The second gap of the optical superlattice 8 cos 2x − 8 cos 4x − 10 cos 6x

An atom on the infinite line has H = −d²/dx² + V with V = 8 cos 2x − 8 cos 4x − 10 cos 6x, of period π, in recoil units. Bound the gap between bands 2 and 3.

Bounds are rounded outwards (lower ones down, upper ones up). Percentages, and bounds on the gap for this V, come from the printed numbers.

V is even, so by Floquet theory gap n lies between the levels aₙ and bₙ that grow out of cos nx and sin nx. Here they are a₂ and b₂, of period π. Subdividing the period proves V ≥ v = −12.8, against −26 from the amplitudes alone.

a₂ is the second level among 1, cos 2x, cos 4x, …, where
V × 1 = 8 cos 2x − 8 cos 4x − 10 cos 6x
V cos 2x = 4 − 4 cos 2x − cos 4x − 4 cos 6x − 5 cos 8x
V cos 4x = −4 − cos 2x + 4 cos 6x − 4 cos 8x − 5 cos 10x
V cos 6x = −5 − 4 cos 2x + 4 cos 4x + 4 cos 8x − 4 cos 10x − 5 cos 12x
V cos 8x = −5 cos 2x − 4 cos 4x + 4 cos 6x + 4 cos 10x − 4 cos 12x − 5 cos 14x
Twice the mean of f(H − E)g, for f and g up to cos 8x, is the matrix

  [−2E, 8, −8, −10, 0]
  [8, −E, −1, −4, −5]
  [−8, −1, 16 − E, 4, −4]
  [−10, −4, 4, 36 − E, 4]
  [0, −5, −4, 4, 64 − E]

At E = 2.622 its pivots in Gaussian elimination (exact in sign) are −5.24, 9.58, 7.39, 6.58 and −0.0424. As two are negative, min–max gives a₂ < 2.622. On the omitted waves H − E ≥ q² + v − E, where q ≥ 10 is the wave number. So the Schur complement is at least the matrix minus Σ uuᵀ/(q² + v − E), with u each wave's column of couplings. For the lower bound take E = 2.573:

omitted | u | denominator
cos 10x | (0, 0, −5, −4, 4) | 100 − 12.8 − 2.573 = 84.627
cos 12x | (0, 0, 0, −5, −4) | 144 − 12.8 − 2.573 = 128.627
cos 14x | (0, 0, 0, 0, −5) | 196 − 12.8 − 2.573 = 180.627

The entries that change are
(3, 3): 13.427 − 25/84.627 ≈ 13.13159
(3, 4): 4 − 20/84.627 ≈ 3.76367
(3, 5): −4 + 20/84.627 ≈ −3.76367
(4, 4): 33.427 − 16/84.627 − 25/128.627 ≈ 33.04357
(4, 5): 4 + 16/84.627 − 20/128.627 ≈ 4.03358
(5, 5): 61.427 − 16/84.627 − 16/128.627 − 25/180.627 ≈ 60.97514

The pivots become −5.15, 9.86, 7.26, 6.37 and 0.209. As only one is negative, a₂ ≥ 2.573.

b₂ is the lowest level among sin 2x, sin 4x, sin 6x, …, where
V sin 2x = 4 sin 2x + 9 sin 4x − 4 sin 6x − 5 sin 8x
V sin 4x = 9 sin 2x + 4 sin 6x − 4 sin 8x − 5 sin 10x
V sin 6x = −4 sin 2x + 4 sin 4x + 4 sin 8x − 4 sin 10x − 5 sin 12x
V sin 8x = −5 sin 2x − 4 sin 4x + 4 sin 6x + 4 sin 10x − 4 sin 12x − 5 sin 14x
V sin 10x = −5 sin 4x − 4 sin 6x + 4 sin 8x + 4 sin 12x − 4 sin 14x − 5 sin 16x
Up to sin 10x the matrix is

  [8 − E, 9, −4, −5, 0]
  [9, 16 − E, 4, −4, −5]
  [−4, 4, 36 − E, 4, −4]
  [−5, −4, 4, 64 − E, 4]
  [0, −5, −4, 4, 100 − E]

At E = 1.192 its pivots are 6.81, 2.91, 2.82, 38.0 and −1.25. As one is negative, b₂ < 1.192. For the lower bound take E = 1.184:

omitted | u | denominator
sin 12x | (0, 0, −5, −4, 4) | 144 − 12.8 − 1.184 = 130.016
sin 14x | (0, 0, 0, −5, −4) | 196 − 12.8 − 1.184 = 182.016
sin 16x | (0, 0, 0, 0, −5) | 256 − 12.8 − 1.184 = 242.016

The entries that change are
(3, 3): 34.816 − 25/130.016 ≈ 34.6237
(3, 4): 4 − 20/130.016 ≈ 3.8462
(3, 5): −4 + 20/130.016 ≈ −3.8462
(4, 4): 62.816 − 16/130.016 − 25/182.016 ≈ 62.5556
(4, 5): 4 + 16/130.016 − 20/182.016 ≈ 4.0132
(5, 5): 98.816 − 16/130.016 − 16/182.016 − 25/242.016 ≈ 98.5017

The pivots become 6.82, 2.93, 2.90, 38.0 and 0.925. As none is negative, b₂ ≥ 1.184.

So 1.381 ≤ a₂ − b₂ ≤ 1.438. With other numbers of waves in each sector:

waves | b₂ | a₂ | uncertainty/gap | time
2 | [0.6, 2.2] | [−0.6, 5.7] | 566% | 2 ms
3 | [1.176, 1.268] | [1.7, 4.0] | 171% | 2 ms
4 | [1.178, 1.240] | [2.49, 2.90] | 34% | 2 ms
5 | [1.1844, 1.1914] | [2.573, 2.622] | 4.0% | 2 ms
6 | [1.185116, 1.185151] | [2.5798, 2.5896] | 0.70% | 2 ms
7 | [1.185116, 1.185151] | [2.58072, 2.58158] | 0.064% | 2 ms
8 | [1.1851174, 1.1851213] | [2.580782, 2.580843] | 0.0047% | 2 ms
9 | [1.18511756, 1.18511758] | [2.5807859, 2.5807925] | 0.00047% | 3 ms

The gap therefore lies in [1.39566832, 1.39567494].

Perturbatively, a₂ − b₂ is about twice the amplitude for scattering from wave number −2 to 2. Keeping only forward steps:
−2 → 0 → 2: 4×4/4 ≈ 4.00
−2 → 2: −4
Twice their sum is 0, which misses the gap.

Changing one amplitude:

amplitude of cos 6x | a₂ − b₂
10 | [−1.89, −1.88]
0 | [−0.000001, 0.000001]
−5 | [0.856, 0.857]
−10 | [1.39, 1.40]
−20 | [1.80, 1.81]
−30 | [1.82, 1.83]